Rydberg blockade on an 11-site fragment of the face-centred cubic lattice, at detuning Δ = 6

Among 11 atoms, the blockaded pairs are the path 1–2–…–5, 1–6, 1–7, 2–6, 2–7, 2–9, 3–7, 3–8, 3–9, 3–10, 4–8, 4–10, 4–11, 5–10, 5–11, 6–7, 7–8, 7–9, 8–10, 9–10, 10–11. No such pair may be doubly excited. In units of half the Rabi frequency, H = −Σ σˣᵢ − Δk on the allowed configurations, where k counts excited atoms and Δ = 6. Bound the lowest energy E₀.

Bounds, including those on Hψ/ψ, ⟨k⟩ and the cliques' levels, are rounded outwards (lower ones down, upper ones up). Widths come from the printed bounds.

Keeping the blockade only inside the cliques {1,2,6,7}, {3,4,8,10}, {5,11}, {9} enlarges the space, which can only lower the energy. Each clique is then a superatom whose drive grows as √size, with lowest level −(6 + √(36 + 4×4))/2 > −6.606, −(6 + √(36 + 4×2))/2 > −6.317 and −(6 + √(36 + 4×1))/2 > −6.163, so E₀ ≥ −2×6.606 − 6.317 − 6.163 = −25.692.

Off-diagonal elements are ≤ 0, so E₀ ≥ min Hψ/ψ for any ψ > 0 (Barta). The N(k) configurations with k excitations leave at most F(k) atoms free to be excited. Take ψ = 2.3ᵏ. Then Hψ/ψ (last column) is lowest for an excited set that leaves the most free:
k | N | such a set | its free atoms | F | −k/2.3 − 6k − 2.3F ≥
0 | 1 | {} | {1…11} | 11 | −25.3
1 | 11 | {1} | {3,4,5,8,9,10,11} | 7 | −22.54
2 | 31 | {1,9} | {4,5,8,11} | 4 | −22.07
3 | 20 | {1,8,9} | {5,11} | 2 | −23.91
4 | 4 | {1,5,8,9} | {} | 0 | −25.74
So this ψ gives E₀ ≥ −25.74. From above, ψ = 7.5ᵏ weights the rows by N×56.25ᵏ, mostly k = 3 (8.1%) and k = 4 (91.6%). The unrounded weights give ⟨k⟩ ≥ 3.914, so E₀ ≤ −(6 + 2/7.5)⟨k⟩ ≤ −24.52.

Now let ψ be any function of k. Barta gives E₀ ≥ −25.27 if every ratio r(k) = ψ(k+1)/ψ(k) has F(k)r(k) ≤ 25.27 − 6k − k/r(k−1). Rounding each down:
  r(0) = 25.27/11 → 2.297
  r(1) = (25.27 − 6 − 1/2.297)/7 → 2.69
  r(2) = (25.27 − 12 − 2/2.69)/4 → 3.131
  r(3) = (25.27 − 18 − 3/3.131)/2 → 3.155
and finally 25.27 − 24 − 4/3.155 ≈ 0.0022 ≥ 0. This is a tridiagonal eigenproblem with squared off-diagonals (k+1)F(k) = 11, 14, 12, 8. Rayleigh's upper bound replaces F(k) by its mean (k+1)N(k+1)/N(k), giving 11, 2²×31/11 ≈ 11.3, 3²×20/31 ≈ 5.81, 4²×4/20 ≈ 3.20.

Or each excited atom brings its own factor:
atoms | neighbours | factor | true occupation ≈
1, 5, 6, 11 | 1: {2,6,7} | 3.16 | 0.48
8, 9 | 8: {3,4,7,10} | 5.79 | 0.97
2, 4 | 2: {1,3,6,7,9} | 0.15 | <0.0001
3 | 3: {2,4,7,8,9,10} | 0.16 | <0.0001
7, 10 | 7: {1,2,3,6,8,9} | 0.15 | <0.0001
Of the 67 configurations, none is worse than the first of these three:
  {7,10} excited, none free: −12 − 2/0.15 ≥ −25.334
  {4,7} excited, none free: −12 − 2/0.15 ≥ −25.334
  {2,4} excited, none free: −12 − 2/0.15 ≥ −25.334
So E₀ ≥ −25.334, against −25.74 with one factor.

Barta's and Rayleigh's bounds, each optimized separately, with parameters counted after symmetry and widths relative to the 0.958299 that driving provably gains below −24:
  ψ(k), from the two tridiagonal eigenvalues (4 parameters): [−25.2679, −24.5296], 77%
  a factor per excited atom (5 parameters): [−24.9790, −24.9582], 2.2%
  × a function of k (8 parameters): [−24.95911, −24.95829], 0.086%
  × a factor per free atom (12 parameters): [−24.958318, −24.958299], 0.0020%
  × second-neighbour pair factors (17 parameters): [−24.958301, −24.958299], <0.001%
  eigenvector (all 67 configurations): [−24.958300, −24.958299]

Eigenvectors also give E₀ ≥ −23.9965 at Δ = 5.75 and −25.9229 at 6.25. By concavity in Δ, the ground state's ⟨k⟩ lies between 4(24.958299 − 23.9965) = 3.847196 and 4(25.9229 − 24.958299) = 3.858404. So a measurement finds one of the 4 maximum independent sets with probability ≥ ⟨k⟩ − 3 ≥ 0.847196 (numerically 0.86).